Two-electron density-matrix bounds for the dicyanamide ion (C₂N₃⁻) with C1–N2 at 1.8 Å, (8e, 8o)

The model geometry is planar C2v, with these bond lengths in Å: C1–N1, C2–N3 1.16; C1–N2, C2–N2 1.26. Angles: N1–C1–N2 180°, N2–C2–N3 180°, C2–N2–C1 141°. From there C1–N2 is set to 1.8 Å, the pieces moving rigidly. H is the Coulomb Hamiltonian of 8 electrons in the 8 natural orbitals of a ¹A′ CASSCF/cc-pVDZ solution, with 13 inner orbitals (11 a′, 2 a″) kept full. This finite model is defined by its integrals in double precision, and its lower bounds say nothing about the continuum.

Orbitals (Cs labels; main atomic weights):
1 (a′): σ(C1–N1); N1 2p 59%, C1 2s 25%
2 (a″): π(C1–N1); N1 2p 57%, C1 2p 43%
3 (a′): in-plane π(C1–N1); N1 2p 54%, C1 2p 45%
4 (a′): σ(C1–N2); N2 2p 41%, C1 2p 27%, C1 2s 24%
5 (a′): σ*(C1–N2); N2 2p 38%, C1 2s 28%, C1 2p 14%
6 (a′): in-plane π*(C1–N1); C1 2p 54%, N1 2p 43%
7 (a″): π*(C1–N1); C1 2p 54%, N1 2p 43%
8 (a′): σ*(C1–N1); C1 2p 33%, N1 2p 23%, N1 2s 20%

The determinant Φ with occupations |22220000⟩ lies at −238.9803 hartree. E is H's lowest singlet eigenvalue, in millihartree (mEh) from there, and −E will be called the correlation energy. How closely does each positivity condition bound E, and what does it forbid?

Energy bounds are rounded outwards (lower ones down, upper ones up). The gaps and percentages that follow come from the printed numbers, and are rounded down where marked ≥.

⟨H⟩ is linear in the one- and two-electron density matrices (the moments), so its minimum under conditions that every state obeys is a lower bound, here certified in interval arithmetic. The minimizing moments are called the optimum. With annihilators a, occupations n = a†a and their total N, ⟨B†B⟩ ≥ 0 for any linear combination B of monomials aa (D), a†a† (Q) or a†a (G). For aaa (T1) or a†aa (T2), the three-electron terms cancel in ⟨B†B + BB†⟩ ≥ 0. The moments are spin-invariant, and obey the sum rules ⟨X(N − 8)⟩ = ⟨XS_z⟩ = 0 for X = 1 or a†a. So the 8 electrons form 10 singlet and 18 triplet pairs, as do the 8 holes. The 616 distinct moments fill blocks of these sizes.
operators | A′ | A″
D, Q, spin 0 | 24 | 12
D, Q, spin 1 | 16 | 12
G, spin 0 | 40 | 24
G, spin 1 | 40 | 24
T1, spin 1/2 | 94 | 74
T1, spin 3/2 | 26 | 30
T2, spin 1/2 | 288 | 224
T2, spin 3/2 | 120 | 104

H couples Φ by V = 157 mEh to a function with occupations |22202000⟩ that lies Δ = 783 above it, so those two alone reach about Δ/2 − √(V² + Δ²/4) = −30. Full CI (924 ¹A′ functions) gives a state Ψ with the leading weights |22220000⟩ 0.892, |22202000⟩ 0.033, |21120110⟩ 0.016, |20220020⟩ 0.013, |22020200⟩ 0.013, |22111100⟩ 0.0042 and occupations 1.980, 1.940, 1.938, 1.915, 0.088, 0.062, 0.061, 0.016. Ψ proves E ≤ −163.967 and is numerically exact, so a lower bound's gap to that is its own slack. Among cheaper upper bounds, CISD (87 functions) gives −149.3, CISDT (299 functions) gives −150.2 and CISDTQ (625 functions) gives −163.36.

In the ladder, Pauli caps each spin orbital at one electron. An eigenvalue is the least value of a condition's mean square over B with coefficients of norm 1, and the last column has those below −10⁻⁵ of the next two conditions, at each optimum.
conditions | E ≥ | gap | gap over −E | seconds | eigenvalues
D | −4416 | 4252.033 | 2593% | 0.2 | Q −3.0, G −12
D+Pauli | −3110 | 2946.033 | 1797% | 0.2 | Q −1.0, G −6.0
DQ | −983 | 819.033 | 500% | 0.2 | G −1.9, T1 −0.34
DG | −186.7 | 22.733 | 14% | 0.3 | Q −0.061, T1 −0.057
DQG | −180.77 | 16.803 | 10% | 0.2 | T1 −0.011, T2 −0.014
DQG+T1 | −170.39 | 6.423 | 3.9% | 0.5 | T2 −0.0024
DQG+T2 | −165.051 | 1.084 | 0.66% | 3.4 | T1 −0.00004
DQG+T1+T2 | −165.045 | 1.078 | 0.66% | 3.8 | –

D alone lets orbital 4 [σ(C1–N2)] hold 3.84 electrons, and Pauli closes 31% of the D gap.

The D+Pauli optimum violates Q, for example on orbital 4 [σ(C1–N2)]. For B = a†₄↑a†₄↓, B†B = (1−n₄↑)(1−n₄↓) = 1 − n₄↑ − n₄↓ + n₄↑n₄↓ has the mean 0.037 in Ψ, but −0.951 in that optimum. In all, Q closes 72% of the D+Pauli gap. Imposing this inequality alone gives E ≥ −2962, or 7.0% of the gain from Q.

The DQ optimum violates G, for example on orbitals 1 [σ(C1–N1)] and 4 [σ(C1–N2)]. For B = a†₁↑a₄↓, B†B = (1−n₁↑)n₄↓ = n₄↓ − n₁↑n₄↓ has the mean 0.009 in Ψ, but −0.193 in that optimum. In all, G closes 98% of the DQ gap. Imposing this inequality alone gives E ≥ −981, or 0.2% of the gain from G. All of G on these 2 orbitals gives E ≥ −973, or 1.2% of that gain.

The DG optimum violates Q, for example on orbitals 3 [in-plane π(C1–N1)] and 6 [in-plane π*(C1–N1)]. Take B₁ = a†₆↑a†₆↓ and B₂ = a†₃↑a†₃↓.
rounded mean of | Ψ | DG
B₁†B₁ = (1−n₆↑)(1−n₆↓) = 1 − n₆↑ − n₆↓ + n₆↑n₆↓ | 0.954 | 0.954
B₂†B₂ = (1−n₃↑)(1−n₃↓) = 1 − n₃↑ − n₃↓ + n₃↑n₃↓ | 0.016 | 0.012
B₁†B₂ = a₆↓a₆↑a†₃↑a†₃↓ = a†₃↑a†₃↓a₆↓a₆↑ | −0.117 | −0.136
In the last column the cross term's size exceeds the Cauchy–Schwarz limit √(0.954×0.012) = 0.107. For B = B₁ + 6B₂, ⟨B†B⟩ = 0.954 + 36×0.012 − 12×0.136 = −0.246, against 0.126 in Ψ. In all, Q closes 26% of the DG gap. Imposing this 2×2 block alone gains next to nothing. All of Q on these 2 orbitals gains next to nothing.

The DQG optimum violates T1, for example on orbitals 4 [σ(C1–N2)], 5 [σ*(C1–N2)] and 6 [in-plane π*(C1–N1)]. For B = a₆↑a₅↑a₄↓ (braces are anticommutators), {B†, B} = n₄↓n₅↑n₆↑ + (1−n₄↓)(1−n₅↑)(1−n₆↑) = 1 − n₄↓ − n₅↑ − n₆↑ + n₄↓n₅↑ + n₄↓n₆↑ + n₅↑n₆↑ has the mean 0.0026 in Ψ, but −0.0018 in that optimum. In all, T1 closes 62% of the DQG gap. Imposing this inequality alone gives E ≥ −180.75, or 0.2% of the gain from T1. All of T1 on these 3 orbitals gives E ≥ −180.57, or 1.9% of that gain.

The DQG optimum violates T2, for example on orbitals 2 [π(C1–N1)], 4 [σ(C1–N2)], 5 [σ*(C1–N2)] and 7 [π*(C1–N1)]. Take B₁ = a†₄↓a₅↓a₂↑ and B₂ = a†₄↓a₇↓a₄↑.
rounded mean of | Ψ | DQG
{B₁†, B₁} = n₂↑(1−n₄↓)n₅↓ + (1−n₂↑)n₄↓(1−n₅↓) = n₄↓ − n₂↑n₄↓ + n₂↑n₅↓ − n₄↓n₅↓ | 0.0619 | 0.0598
{B₂†, B₂} = n₄↑(1−n₄↓)n₇↓ + (1−n₄↑)n₄↓(1−n₇↓) | 0.0062 | 0.0020
{B₁†, B₂} = [(1−n₄↓) + n₄↓]a†₂↑a†₅↓a₇↓a₄↑ = a†₂↑a†₅↓a₇↓a₄↑ | −0.0102 | −0.0155
In the last column the cross term's size exceeds the Cauchy–Schwarz limit √(0.0598×0.0020) = 0.0109. For B = B₁ + 3B₂, ⟨B†B + BB†⟩ = 0.0598 + 9×0.0020 − 6×0.0155 = −0.0152, against 0.0565 in Ψ. In all, T2 closes 94% of the DQG gap. Imposing this 2×2 block alone gives E ≥ −180.74, or 0.2% of the gain from T2. All of T2 on these 4 orbitals gives E ≥ −180.49, or 1.8% of that gain.

T2 closes 83% of the DQG+T1 gap. Its eigenvalue −0.0024 at that optimum belongs to B = 0.45 n₆↑a₃↑ − 0.33 a†₇↑a₆↑a₂↑ + 0.28 n₆↓a₃↑ − 0.19 a†₇↓a₆↑a₂↓ − 0.19 a†₅↑a₈↑a₃↑ + …

The optima's moments, here and above, are uncertified. In this selection, n with no arrow counts both spins, and S is an orbital's spin.
rounded mean of | Ψ | DQG+T1+T2 | DQG+T1 | DQG | DQ
n₁ | 1.980 | 1.979 | 1.978 | 1.975 | 1.688
n₂ | 1.940 | 1.938 | 1.933 | 1.928 | 1.687
n₃ | 1.938 | 1.937 | 1.932 | 1.927 | 1.687
n₄ | 1.915 | 1.914 | 1.911 | 1.907 | 1.686
n₅ | 0.088 | 0.089 | 0.094 | 0.099 | 0.314
n₆ | 0.062 | 0.064 | 0.068 | 0.072 | 0.313
n₇ | 0.061 | 0.063 | 0.067 | 0.071 | 0.313
n₈ | 0.016 | 0.017 | 0.018 | 0.020 | 0.311
a†₅↑a†₅↓a₄↓a₄↑ | −0.182 | −0.182 | −0.185 | −0.188 | −0.134
a†₇↑a†₇↓a₂↓a₂↑ | −0.120 | −0.121 | −0.126 | −0.127 | −0.422
a†₆↑a†₆↓a₃↓a₃↑ | −0.117 | −0.118 | −0.122 | −0.124 | −0.412
S₂·S₇ | −0.014 | −0.014 | −0.015 | −0.014 | −0.002
S₃·S₆ | −0.013 | −0.013 | −0.014 | −0.013 | −0.001

So −165.045 ≤ E ≤ −163.967. CISD provably holds at least 149.3/180.77 ≥ 82.5% of the correlation energy by DQG, and 149.3/165.045 ≥ 90.4% by DQG+T1+T2.